Two-mode Dicke model of 5 qubits with a direct dipole coupling

N = 5 qubits with Pauli matrices X, Y, Z couple to two untruncated modes through q = a + a†, q′ = b + b† and y = ΣXᵢ/√N. In units of a's quantum,
H = a†a + 2.25b†b + ΣZᵢ + 0.6qy + 0.4q′y + 0.1y².
Enclose the ground energy E over all spin sectors, and ⟨q²⟩.

Bounds and percentage ranges are rounded outwards (lower ends down, upper ends up), and product states' energies are rounded up. Gaps and percentage errors come from the printed numbers.

With |A|² = A†A, a†a = |a − a†|²/4 + q²/4 − 1/2, so the commuting coordinates x = (q, q′, y) have the potential xᵀKx/4, with K = [1, 0, 1.2; 0, 2.25, 0.8; 1.2, 0.8, 0.4]. The qubits' splitting is Δ = 2. If their total spin were an oscillator (Holstein–Primakoff), the squared frequencies would be the eigenvalues of diag(1, 2.25, 2)(K + diag(0, 0, 2)), so z³ − 10.8625z² + 28.4025z − 6.84 = 0 and z ≈ 0.268, 3.72, 6.88. The unrounded roots estimate E as (Σ√z − 5.25)/2 − 5 ≈ −5.09109. A product state with ⟨X⟩ = 0, and each mode in its best Gaussian state, gives E ≤ −4.9000. Ritz's method on 19926 permutation-symmetric states about it gives E ≤ −5.0850, a gain of C ≈ 0.185.

From below, subtract |A|²/4 for one operator A on each mode and each qubit, as if the ground state were a Gaussian in x.
For a: A = (a − a†) + 0.8q − 0.05q′ + 0.44y. Its commutator leaves (0.8 − 1)/2 = −0.1.
For b: A = 1.5(b − b†) − 0.08q + 1.47q′ + 0.29y. Its commutator leaves (2.205 − 2.25)/2 = −0.0225.
For a qubit: A = −icY + 1.44(X − y/√5) + (0.59q + 0.26q′ + 1.47y)/√5. Its own X has the weight 1.44 + (1.47 − 1.44)/5 = 1.446, so c = 2/1.446 ≈ 1.3831 makes the commutator supply Z. In the sum over the group, Σ(X − y/√N)² = N − y² and its cross terms cancel, so the group costs 5(c² + 1.44²)/4 ≤ 4.9833.
Let W's rows be the linear forms in x that end each A. What is left of K is
K + diag(0, 0, 1.44²) − WᵀW = [0.0055, 0.0042, 0.0039; 0.0042, 0.019, 0.0135; 0.0039, 0.0135, 0.035].
That is positive semidefinite, with the nonzero pivots 0.0055, 0.016, 0.025, so E ≥ −0.1 − 0.0225 − 4.9833 = −5.1058.

With more digits, and with parts of W left out:
restriction | lower bound | gap/C | time
no x in the modes' A (adiabatic) | −6.529 | 7.8 | 9 ms
W diagonal | −6.203 | 6.0 | 9 ms
no q or q′ in the qubits' A | −5.387 | 1.6 | 10 ms
no y in the modes' A | −5.184 | 0.54 | 9 ms
no restriction | −5.0901 | 0.028 | 8 ms
The oscillator estimate is too low by 0.53% to 3.3% of C.

Re-optimized squares give H + 0.05q² ≥ −5.017 and H − 0.05q² ≥ −5.1884. Subtracting E ≤ −5.085 and dividing shows 1.36 ≤ ⟨q²⟩ ≤ 2.068 in the ground state, where a's vacuum has 1.

With one thing changed, and C taken afresh in each row:
change | product state's ⟨X⟩ | its energy | oscillator estimate | E | gap/C
mode–qubit couplings × 0.25 | 0 | −4.900000 | −4.913164 | [−4.912605, −4.912591] | 0.0011
× 0.5 | 0 | −4.90000 | −4.94054 | [−4.94061, −4.94048] | 0.0032
× 0.75 | 0 | −4.90000 | −4.99284 | [−4.99365, −4.99287] | 0.0084
× 1.5 | 0.827 | −5.754 | unstable | [−6.088, −5.867] | 2.0
× 2 | 0.953 | −8.882 | unstable | [−9.132, −8.909] | 8.3
each N × 4 | 0 | −19.9000 | −20.0911 | [−20.0909, −20.0892] | 0.0090
each N × 20 | 0 | −99.90000 | −100.09109 | [−100.09104, −100.09070] | 0.0018